Casimir inequalities for a spin-(½, 1) Heisenberg strip with two sites and five squares per cell

Each cell n ∈ ℤ has spins aₙ and bₙ of lengths ½ and 1 (ħ = 1), and

H = Σₙ [aₙ·bₙ + aₙ·aₙ₊₁ + bₙ·bₙ₊₁ + bₙ·aₙ₊₂].

Bound the ground-state energy per cell, e, in exact rationals by adding angular momenta.

Bounds and percentage ranges are rounded outwards (lower ends down, upper ends up), but a fraction's decimal after ≈ is rounded to the nearest. The gap and percentages come from the printed bounds.

Averaged over n, let x = ⟨aₙ·bₙ + bₙ·aₙ₊₂⟩/2, y = ⟨aₙ·aₙ₊₁⟩ and z = ⟨bₙ·bₙ₊₁⟩, so that e = 2x + y + z. A block here is two groups of spins, with one coupling inside each and one between them. The pairs in a group of total length A add up to [A(A + 1) − Σs(s + 1)]/2, and groups of lengths A ≥ B have a scalar product in [−B(A + 1), AB]. A block's lowest level, averaged over its images under the lattice's symmetries, is a linear inequality on the means, and a linear program combines these.

Single bonds give x ≥ −1, y ≥ −3/4 and z ≥ −2, so e ≥ −2 − 3/4 − 2 = −19/4 = −4.75.

Blocks of three spins:
- a₃·(b₁ + b₃) ≥ −½×(2 + 1), so x ≥ −3/4 (the last optimum had −1).
- a₁·(b₁ + a₂) ≥ −½×(3/2 + 1), so x + y ≥ −5/4 (was −7/4).
- b₂·(b₁ + b₃) ≥ −1×(2 + 1), so z ≥ −3/2 (was −2).
Then e = x + (x + y) + z ≥ −3/4 − 5/4 − 3/2 = −7/2 = −3.5. An optimal point is x = −3/4, y = −1/2, z = −3/2.

Blocks of four spins:
- a₂·(a₁ + b₂ + a₃) ≥ −½×(2 + 1), so x + 2y ≥ −3/2 (was −7/4).
- a₃·(b₁ + a₂ + b₃) ≥ −½×(5/2 + 1), so 2x + y ≥ −7/4 (was −2).
- b₂·(b₁ + a₂ + b₃) ≥ −1×(5/2 + 1), so x + 2z ≥ −7/2 (was −15/4).
Then e = (1/6)(x + 2y) + (2/3)(2x + y) + (1/2)(x + 2z) ≥ −1/4 − 7/6 − 7/4 = −19/6 ≈ −3.1667. An optimal point is x = −2/3, y = −5/12, z = −17/12.

Blocks of five spins:
- a₃·(b₁ + a₂ + b₃ + a₄) ≥ −½×(3 + 1), so x + y ≥ −1 (was −13/12).
- b₂·(b₁ + a₂ + b₃ + a₄) ≥ −1×(3 + 1), so x + z ≥ −2 (was −25/12).
Then e = (x + y) + (x + z) ≥ −1 − 2 = −3. An optimal point is x = −1/2, y = −1/2, z = −3/2. Such blocks of six gain nothing in x, y and z alone.

All two-group blocks of up to six among seven consecutive spins (ordered a₁, b₁, a₂, …), with 10 unknowns, stay at −3.

From above, take products of blocks in which two groups at full length are coupled to their least total spin. The projection theorem gives the moments, and a bond between blocks has their product. Periods of 1, 2, 3 and 4 cells were searched.
- Single spins, repeated every two cells: point a₁, b₂ up and b₁, a₂ down. Then x = −1/2, y = −1/4 and z = −1, so e ≤ −9/4 = −2.25.
- Pairs: nothing lower was found.
- Up to four spins, repeated every four cells: couple b₁ + a₂ + b₃ (spin 5/2) with a₃ to total spin 2, pointing down, so that, for example, ⟨a₂·a₃⟩ = −7/20, ⟨b₁·a₃⟩ = −7/10, ⟨aᶻ₂⟩ = −7/15, ⟨bᶻ₁⟩ = −14/15 and ⟨aᶻ₃⟩ = 1/3; couple b₂ + b₄ + a₅ (spin 5/2) with a₄ to total spin 2, pointing up, so that, for example, ⟨b₂·a₄⟩ = −7/10, ⟨a₄·a₅⟩ = −7/20, ⟨bᶻ₂⟩ = 14/15, ⟨aᶻ₅⟩ = 7/15 and ⟨aᶻ₄⟩ = −1/3. Then x = (−4×98/225 − 4×7/10)/8 = −511/900, y = (−49/225 − 2×7/20 − 1/9)/4 = −463/1800 and z = −196/225, so e ≤ −163/72 ≈ −2.2639.

Numerically, weighted clusters of 10 spins certify e ≥ −2.899 (1 s for the best cluster tried), and a matrix-product state of bond dimension 32 certifies e ≤ −2.827 (1 s). The gap between the rational bounds −3 and −163/72 is 0.736, about 26% of |e| ≈ 2.827. By the numerical bounds, the rational lower bound's own error is 13 to 24% of that gap.

The matrix-product state has x = −0.628, y = −0.314 and z = −1.257 (uncertified). Its excess over −3, which includes its own error, is the sum of each inequality's slack times its multiplier:

inequality | slack | multiplier | product
x + y ≥ −1 | 0.058 | 1 | 0.058
x + z ≥ −2 | 0.115 | 1 | 0.115

These products, from the rounded means, add up to 0.173.

With coupling J on the z bonds, e = 2x + y + Jz. The inequalities above give:

J | optimal x, y, z | e ≥
0 to 1 | −3/4, −1/4, −5/4 | −7/4 − (5/4)J
1 to 4 | −1/2, −1/2, −3/2 | −3/2 − (3/2)J